Ten pairs in 20 evenly spaced levels, with a separable coupling

A grain has 20 twofold levels at ε₁, …, ε₂₀ = 0, 1, …, 19. With b_i† creating a pair in level i and n_i = b_i†b_i = 0 or 1, H = Σ 2ε_i n_i − Σ G_ij b_i†b_j, where G_ij = 3.2·ij/400. Bound the lowest energy E of 20 electrons that are all paired (184,756 states).

Bounds are rounded outwards (lower ones down, upper ones up). Gaps come from the printed numbers.

The best single filling of ten levels gives E ≤ 90 − 3.08 = 86.92. Second-order perturbation theory lowers that by 0.88²/1.832 + 0.96²/3.648 + 1.04²/5.448 + 1.12²/7.232 + … (100 terms) ≈ 5.114, to 81.806, which the bounds below show to be over E. ⟨H⟩ is linear in the positive matrix P_ij = ⟨b_i†b_j⟩ of trace 10, and a single pair's energies are ≥ −0.11, 1.13, 2.48, 4.40, …, so E ≥ 10·(−0.11) = −1.10. Yang's cap of 10·11/20 = 11/2 on P's eigenvalues gives E ≥ (11/2)·(−0.11) + (9/2)·1.13 ≥ 4.48.

Projected BCS gives E ≤ 55.470 and diagonalization gives E ≤ 55.466, a gain of 31.454 on the single filling, and gaps are shares of that. Minimizing ⟨H⟩ under more and more conditions that every state obeys (⪰ 0 marks a Gram matrix) gives lower bounds:
(1) P ⪰ 0, ⟨n_i⟩ ≤ 1 and Σ⟨n_i⟩ = 10 (210 moments, 90 ms): E ≥ 8.926, gap 148%. This optimum has |P(1,2)| = 1.00, above √((1 − ⟨n₁⟩)(1 − ⟨n₂⟩)) = √((1 − 1.00)(1 − 1.00)), which (2) forbids.
(2) Holes, ⟨b_i b_j†⟩ ⪰ 0 (210 moments, 0.1 s): E ≥ 13.201, gap 134%.
(3) Positive density matrices for all 190 sets of two levels (400 moments, 0.5 s): E ≥ 13.201, no gain to these digits.
(4) ⟨n_i n_j⟩ ⪰ 0 and Σ_j ⟨n_i n_j⟩ = 10⟨n_i⟩ (400 moments, 0.6 s): E ≥ 55.286, gap 0.57%.
(5) The 40 matrices ⟨m b_i†b_j + (1 − m) b_j b_i†⟩ ⪰ 0, with m = n_k or 1 − n_k and i, j ≠ k (400 moments, 1 s): E ≥ 55.286, no gain to these digits.
At (5), dropping (2) gives 55.278, (3) gives 14.011 and (4) gives 32.142.

Some of the moments at some of these optima (uncertified), beside the trial states':
optimum | (1) | (2) | (4) | projected BCS | diagonalization
⟨n₁⟩ | 1.00 | 0.84 | 1.00 | 1.00 | 1.00
⟨n₇⟩ | 0.46 | 0.50 | 0.64 | 0.64 | 0.64
⟨n₈⟩ | 0.43 | 0.50 | 0.53 | 0.54 | 0.54
⟨n₉⟩ | 0.40 | 0.50 | 0.44 | 0.46 | 0.46
⟨n₁₀⟩ | 0.39 | 0.50 | 0.38 | 0.39 | 0.39
⟨n₁₁⟩ | 0.37 | 0.50 | 0.34 | 0.35 | 0.35
⟨n₁₂⟩ | 0.36 | 0.50 | 0.31 | 0.31 | 0.31
⟨n₁₃⟩ | 0.35 | 0.50 | 0.28 | 0.29 | 0.29
⟨n₁₄⟩ | 0.35 | 0.48 | 0.26 | 0.26 | 0.26
⟨n₂₀⟩ | 0.32 | 0.43 | 0.20 | 0.20 | 0.20
P(10,1) | 0.62 | 0.29 | 0.03 | 0.03 | 0.03
P(10,9) | 0.40 | 0.50 | 0.32 | 0.26 | 0.26
P(10,11) | 0.38 | 0.50 | 0.27 | 0.25 | 0.25
P(10,12) | 0.37 | 0.50 | 0.23 | 0.24 | 0.24
P(10,20) | 0.35 | 0.46 | 0.18 | 0.21 | 0.21
P's top eigenvalue | 10.00 | 9.34 | 3.76 | 3.76 | 3.76

So E is 55.286 to 55.466, with the lower bound from step (4), whose own certificate isn't printed. Other sectors are bounded by separate runs of step (5) and of the trial states. With levels 10 and 11 blocked by single electrons (energy 9 + 10) and nine pairs in the rest, the total is 70.647 to 70.812. Breaking that pair changes the energy by 15.181 to 15.526, against 1 without interaction. With levels 9 and 11 blocked by single electrons (energy 8 + 10) and nine pairs in the rest, the total is 69.789 to 69.950. Breaking that pair changes the energy by 14.323 to 14.664, against 2 without interaction.